Is there a gap in a qubit chain with the moves 001 ↔ 100 ↔ 101, 010 ↔ 011 and 110 ↔ 111?

Each site of an infinite chain has the states |0⟩, |1⟩, and H = Σhᵢ, where hᵢ acts on 3 consecutive sites as P₁ + P₂ + P₃, with orthogonal projectors on
P₁: 2|001⟩ − |100⟩ + 2|101⟩
P₂: |010⟩ − 2|011⟩
P₃: 2|110⟩ + |111⟩
Bound Δ, the infimum of the positive spectrum over all finite defects and domain walls between zero-energy states.

All bounds are rounded outwards (lower ones down, upper ones up). The percentage width comes from the printed bounds, as does the percentage after “at least”, which is rounded down.

Up to period 3, the repeating pattern on which no term acts is 0.

Upper bounds. H maps a finite defect in such patterns only to other shapes and positions of it, and any positive level among these is at least Δ (z is the Bloch phase per step, tried at ±1). A search of hundreds of defects for low levels gave this example:
- …000 10000011 000… reaches more than 1000 shapes. Keeping 3, 10, 40, 200, 1000 of them, always adding the narrowest neighbour (widths up to 8, 8, 8, 9, 11), and minimizing ⟨H²⟩/⟨H⟩, which ignores zero modes, gives Δ ≤ 2.93, 0.265, 0.165, 0.140, 0.132, the last at z = 1.

On 4 sites, h₁+h₂ splits the strings on which it acts into connected classes:
0001 0100 0101 0110 0111: [[20,−10,20,0,0], [−10,14,−10,−18,0], [20,−10,29,0,−18], [0,−18,0,72,18], [0,0,−18,18,45]]/45, characteristic polynomial x(3x − 2)(3x − 4)(5x² − 10x + 1), eigenvalues 0, (5 − 2√5)/5, 2/3, 4/3, (5 + 2√5)/5
the 10 strings connected to 0010: characteristic polynomial x²(x − 1)²(5x² − 10x + 4)(3645x⁴ − 14580x³ + 16830x² − 4500x + 77), eigenvalues 0 (×2), 0.0184, 0.353, (5 − √5)/5, 1 (×2), …

On 5 sites, h₁+h₂+h₃ has these classes:
the 21 strings connected to 00001: eigenvalues 0.00182, 0.0128, (5 − 2√5)/5, 0.130, …
the 10 strings connected to 00010: eigenvalues 0.0384, 0.115, 0.589, 0.713, …

Lower bounds. Let εₘ be the least nonzero level of m consecutive terms with open ends. Terms more than 2 apart commute, so their products are ≥ 0, and ‖h‖ ≤ 1. Squaring the block and adding its translates, as Knabe did, then gives Δ ≥ (mεₘ − 2²)/(m − 2), which no length below makes positive. More flexibly, a semidefinite program makes Σᵢⱼhᵢhⱼ/(m − |i − j|) − γΣhᵢ/m + Y⊗1 − 1⊗Y ≥ 0 on the block, where Y acts on the excited states of m − 1 terms, within each class of strings that they connect. Over all translates Y cancels and only distant products are missing, so H² ≥ γH and Δ ≥ γ.
m | largest matrix | εₘ ≥ | in the class of | unknowns in Y | γ | seconds
3 | 21 | 0.00181 | 00001 | 46 | fails (≈ −0.54) | 0.03
4 | 42 | 0.0137 | 000010 | 286 | 0.0354 | 0.1
5 | 85 | 0.0143 | 0000001 | 1134 | 0.0788 | 0.8
6 | 170 | 0.0145 | 00000010 | 4558 | 0.0955 | 21
7 | 341 | 0.0146 | 000000001 | – | not run | 0.2

What mattered at m = 5. Each version of that inequality is limited by a worst block state (uncertified), whose products at distance 0, 1, … add up to about the best γ, in units of its energy. With Y = 0 it has 1, 39, 20, 34, 6% of its energy on successive terms, whereas Y forces equal shares.
version | % of its energy in the leading parts of h | products by distance | γ
Y = 0 | P₂: 44, P₃: 40, P₁: 16 | 1.000, −0.544, −0.910, 0.039, 0.003 | none
no products beyond distance 2 | P₃: 46, P₂: 40, P₁: 14 | 1.000, −0.614, −0.426 | none
full | P₃: 42, P₂: 37, P₁: 21 | 1.0000, −0.6798, −0.3127, 0.0525, 0.0188 | 0.0788

So 0.0955 ≤ Δ ≤ 0.132, a width of 28% of the upper bound. The level ε₇ ≤ 0.0147, with 22, 51, 17, 6, 3, 1, <1% of its energy on successive terms, lies at least 84% below Δ: the ends put it inside the bulk gap.